Weighted cluster bounds for the t–J–V model on a chain with four-rings and four sites per cell at n = 1/4

Spin-½ electrons move on an infinite one-dimensional lattice with sites A, B, C and D in each cell, and the operators c are projected so that no site is doubly occupied. Each cell's bonds, with the far end's cell offset in brackets, are of five types:
  α: A–B
  β: A–D
  γ: C–D
  δ: A–A(1)
  ζ: B–D(1)
Coordination numbers are 4 for A, 2 for B, 1 for C, and 3 for D.

  H = Σ_bonds [−t T_ij + V n_i n_j + J(S_i·S_j − (1/4) n_i n_j)],

with T_ij = Σ_σ (c†_iσ c_jσ + h.c.), n_i = n_i↑ + n_i↓ and S_i the spin at i. Here t = 1, V = 1 and J = 0.5. There are n = 1/4 electrons per site, or 1 per cell, and e is the ground-state energy per site. How well do clusters of 2 to 10 sites bound e from below?

Bounds are rounded outwards (lower ones down, upper ones up), and levels are rounded down unless marked “about”; a tiny safety margin can shift even round values. Unless stated otherwise, gaps and percentages come from the printed numbers.

Single bonds. Sharing each site's terms equally among its bonds writes H − μ Σ n_i, with μ = −2.5, as a sum of two-site operators h.
  α, 1 per cell (1 = A, 2 = B): h = −T_12 + 0.5 S_1·S_2 + 0.875 n_1 n_2 + 0.625 n_1 + 1.25 n_2. With N = 0 to 2 electrons the lowest levels are 0, 0.9375 − 0.0625√281 ≥ −0.1102 and 2.375.
  β, 1 per cell (1 = A, 2 = D): h = −T_12 + 0.5 S_1·S_2 + 0.875 n_1 n_2 + 0.625 n_1 + (5/6) n_2. The levels are 0, 35/48 − (1/48)√2329 ≥ −0.2763 and 47/24.
  γ, 1 per cell (1 = C, 2 = D): h = −T_12 + 0.5 S_1·S_2 + 0.875 n_1 n_2 + 2.5 n_1 + (5/6) n_2. The levels are 0, 5/3 − (1/6)√61 ≥ 0.3649 and 23/6.
  δ, 1 per cell (1 = A, 2 = A): h = −T_12 + 0.5 S_1·S_2 + 0.875 n_1 n_2 + 0.625(n_1 + n_2). The levels are 0, −0.375 and 1.75.
  ζ, 1 per cell (1 = B, 2 = D): h = −T_12 + 0.5 S_1·S_2 + 0.875 n_1 n_2 + 1.25 n_1 + (5/6) n_2. The levels are 0, 25/24 − (1/24)√601 ≥ 0.0201 and 31/12.
A cell has ⟨Σ n_i⟩ = 1, so e ≥ [−0.1102 − 0.2763 + 0 − 0.375 + 0 − 2.5]/4 ≥ −0.8154.

Upper bounds come from trial states. Uncorrelated sites, filled at random, have energy 35/512. A Fermi sea with one fixed spin direction on each site (a net spin of 0.12 per site) gives e ≤ −0.4915. Matrix-product states of bond dimension 16, 40 and 100 give e ≤ −0.5163, −0.5173 and −0.5175. A gap is the distance from a lower bound to −0.5175, relative to the energy 35/512 + 0.5175 ≈ 0.5859 gained over the uncorrelated sites.

Anderson's clusters. Averaging a ground state over the lattice's symmetries keeps its energy and gives equivalent terms equal means. So if a cluster operator h has the same total coefficient, for each type of term, as one cell of H − μ Σ n_i, then 4e − μ = ⟨h⟩, which is at least the lowest level λ of h over all sectors of particle number and Sᶻ. Each bound has its own best μ, and a cluster's means refer to a mixture of the lowest states of h with the right density. Several clusters (I, II, …) may share h, and then their λ add. In equal sharing, each of them counts once for every symmetric copy that it has per cell. The table gives the lower bound on e when each total is shared equally, and when the shares are optimized. Sites are named by position, so B1 is site B of cell 1.
row | sites | shape | bonds | largest sector | equal weights | optimized | gap | seconds
(a) | A0 C0 D0; A0 B0 D1; A0 B0 A1 | path; path; path | 1β 1γ; 1α 1ζ; 1α 1δ | 6 | −0.7967 | −0.7284 | 36% | 0.1
(b) | A0 B0 A1 D1; B0 A1 C1 D1 | 4-ring; star | 1α 1β 1δ 1ζ; 1β 1γ 1ζ | 12 | −0.6996 | −0.6340 | 20% | 0.1
(c) | A0 B0 A1 C1 D1 | 4-ring, one dangling site | 1α 1β 1γ 1δ 1ζ | 30 | −0.6021 | −0.6020 | 14% | <0.1
(d) | A0 B0 A1 B1 C1 D1 | 4-ring, two dangling sites | 2α 1β 1γ 1δ 1ζ | 90 | −0.6035 | −0.5888 | 12% | 0.1
(e) | A0 B0 C0 D0 A1 C1 D1 | 4-ring, three dangling sites | 1α 2β 2γ 1δ 1ζ | 210 | −0.6011 | −0.5906 | 12% | 0.2
(f) | A0 B0 A1 B1 C1 D1 A2 | 4-ring, three dangling sites | 2α 1β 1γ 2δ 1ζ | 210 | −0.6083 | −0.5774 | 10% | 0.3
(g) | A0 B0 A1 B1 C1 D1 A2 D2 | two 4-rings, one dangling site | 2α 2β 1γ 2δ 2ζ | 560 | −0.5825 | −0.5612 | 7.5% | 0.7
(h) | A0 B0 A1 B1 C1 D1 A2 C2 D2 | two 4-rings, two dangling sites | 2α 2β 2γ 2δ 2ζ | 1680 | −0.5650 | −0.5527 | 6.0% | 3
(i) | A0 B0 A1 B1 C1 D1 A2 B2 C2 D2 | two 4-rings, three dangling sites | 3α 2β 2γ 2δ 2ζ | 4200 | −0.5613 | −0.5434 | 4.4% | 25
With equal weights (d) and (f) each lose to some smaller cluster. Optimized, (h) with 9 sites beats every equal-weight row.

Number the sites as listed, from 1. Row (d) has bonds α 12 34, β 36, γ 56, δ 13, ζ 26. Its optimized weights, at μ = −1.32, round to
  h = −0.48 T_12 − 0.52 T_34 − T_36 − T_56 − T_13 − T_26 + 0.18 S_1·S_2 + 0.32 S_3·S_4 + 0.5 S_3·S_6 + 0.5 S_5·S_6 + 0.5 S_1·S_3 + 0.5 S_2·S_6 + 0.53 n_1 n_2 + 0.345 n_3 n_4 + 0.875 n_3 n_6 + 0.875 n_5 n_6 + 0.875 n_1 n_3 + 0.875 n_2 n_6 + 0.44 n_1 + 0.88 n_3 + n_2 + 0.32 n_4 + 1.32 n_5 + 1.32 n_6.
With 0, 1, 2, … electrons the lowest levels are about 0.00, −1.036, −1.034, −0.45, 1.23, 4.03, 8.58. The proved minimum gives e ≥ [−1.0361 − 1.32]/4 ≥ −0.5891. A separate certificate, not shown, has less rounded coefficients, and its own minimum over all particle numbers gives −0.5888.

Row (g) has bonds α 12 34, β 36 78, γ 56, δ 13 37, ζ 26 48. In its certificate, at μ = −0.91, h is the sum over rows of the coefficient times the average of the operators.
operators | equal share | mean at equal shares (uncertified) | optimized coefficient, rounded
T_ij on α bonds, total −1:
  T_12 | 1/2 | 0.39 | −0.23
  T_34 | 1/2 | 0.45 | −0.77
T_ij on β bonds, total −1:
  T_36 | 1/2 | 0.46 | −1.02
  T_78 | 1/2 | 0.48 | 0.02
T_ij on δ bonds, total −1:
  T_13 | 1/2 | 0.45 | −0.51
  T_37 | 1/2 | 0.50 | −0.49
T_ij on ζ bonds, total −1:
  T_26 | 1/2 | 0.54 | −0.54
  T_48 | 1/2 | 0.42 | −0.46
S_i·S_j on α bonds, total 0.5:
  S_1·S_2 | 1/2 | −0.01 | −0.34
  S_3·S_4 | 1/2 | −0.02 | 0.84
n_i n_j on α bonds, total 0.875:
  n_1 n_2 | 1/2 | 0.01 | −0.03
  n_3 n_4 | 1/2 | 0.03 | 0.905
S_i·S_j on β bonds, total 0.5:
  S_3·S_6 | 1/2 | −0.07 | 0.01
  S_7·S_8 | 1/2 | −0.004 | 0.49
n_i n_j on β bonds, total 0.875:
  n_3 n_6 | 1/2 | 0.10 | 0.22
  n_7 n_8 | 1/2 | 0.01 | 0.655
S_i·S_j on δ bonds, total 0.5:
  S_1·S_3 | 1/2 | −0.02 | 0
  S_3·S_7 | 1/2 | −0.02 | 0.5
n_i n_j on δ bonds, total 0.875:
  n_1 n_3 | 1/2 | 0.04 | 0.345
  n_3 n_7 | 1/2 | 0.03 | 0.53
S_i·S_j on ζ bonds, total 0.5:
  S_2·S_6 | 1/2 | −0.02 | −0.62
  S_4·S_8 | 1/2 | −0.004 | 1.12
n_i n_j on ζ bonds, total 0.875:
  n_2 n_6 | 1/2 | 0.02 | 0.15
  n_4 n_8 | 1/2 | 0.01 | 0.725
n_i on A, total 0.91:
  n_1 | 1/3 | 0.22 | −0.01
  n_3 | 1/3 | 0.34 | 1.06
  n_7 | 1/3 | 0.26 | −0.14
n_i on B, total 0.91:
  n_2 | 1/2 | 0.22 | 0.24
  n_4 | 1/2 | 0.20 | 0.67
n_i on D, total 0.91:
  n_6 | 1/2 | 0.43 | 0.95
  n_8 | 1/2 | 0.23 | −0.04
The terms that leave no choice add −T_56 + 0.5 S_5·S_6 + 0.875 n_5 n_6 + 0.91 n_5.
The levels are about 0.00, −0.96, −1.335, −1.333, −1.18, −0.77, 0.31, 2.48, 5.99. The proved minimum gives e ≥ [−1.3350 − 0.91]/4 ≥ −0.5613. A separate certificate with less rounded coefficients gives −0.5612. Equal weights let ⟨n_6⟩ exceed ⟨n_8⟩ by 0.20, and the optimum brings both to about 0.34.

Reweighting (g) gains 0.0213, or 33% of its gap at equal weights. By the unrounded bounds of separate runs, reweighting only n_i n_j gives 67% of that gain, only S_i·S_j gives 57%, only n_i gives 36% and only T_ij gives 12%. Reweighting all but n_i n_j gives 99%, all but S_i·S_j gives 97%, all but n_i gives 78% and all but T_ij gives 74%.

The gap 0.0437 of (g) splits among the terms of H by the difference of their uncertified means:
term | coefficient per site | mean in the bound | in the best trial state | part of the gap
T_ij on α bonds | −0.25 | 0.4204 | 0.3687 | 0.0129
T_ij on β bonds | −0.25 | 0.4974 | 0.4927 | 0.0012
T_ij on δ bonds | −0.25 | 0.4773 | 0.3418 | 0.0339
T_ij on ζ bonds | −0.25 | 0.4938 | 0.5260 | −0.0081
S_i·S_j on β bonds | 0.125 | −0.0306 | −0.0218 | 0.0011
S_i·S_j on δ bonds | 0.125 | −0.0331 | −0.0151 | 0.0023
n_i n_j on ζ bonds | 7/32 | 0.0174 | 0.0140 | −0.0007
Eight smaller terms, not listed, make up 0.0011.

Result: −0.5434 ≤ e ≤ −0.5175, a gap of 4.4%. The lower bound comes from row (i), by a separate certificate that is not shown. The best mean-field energy found, −0.4915, is too high by 0.0260 to 0.0519.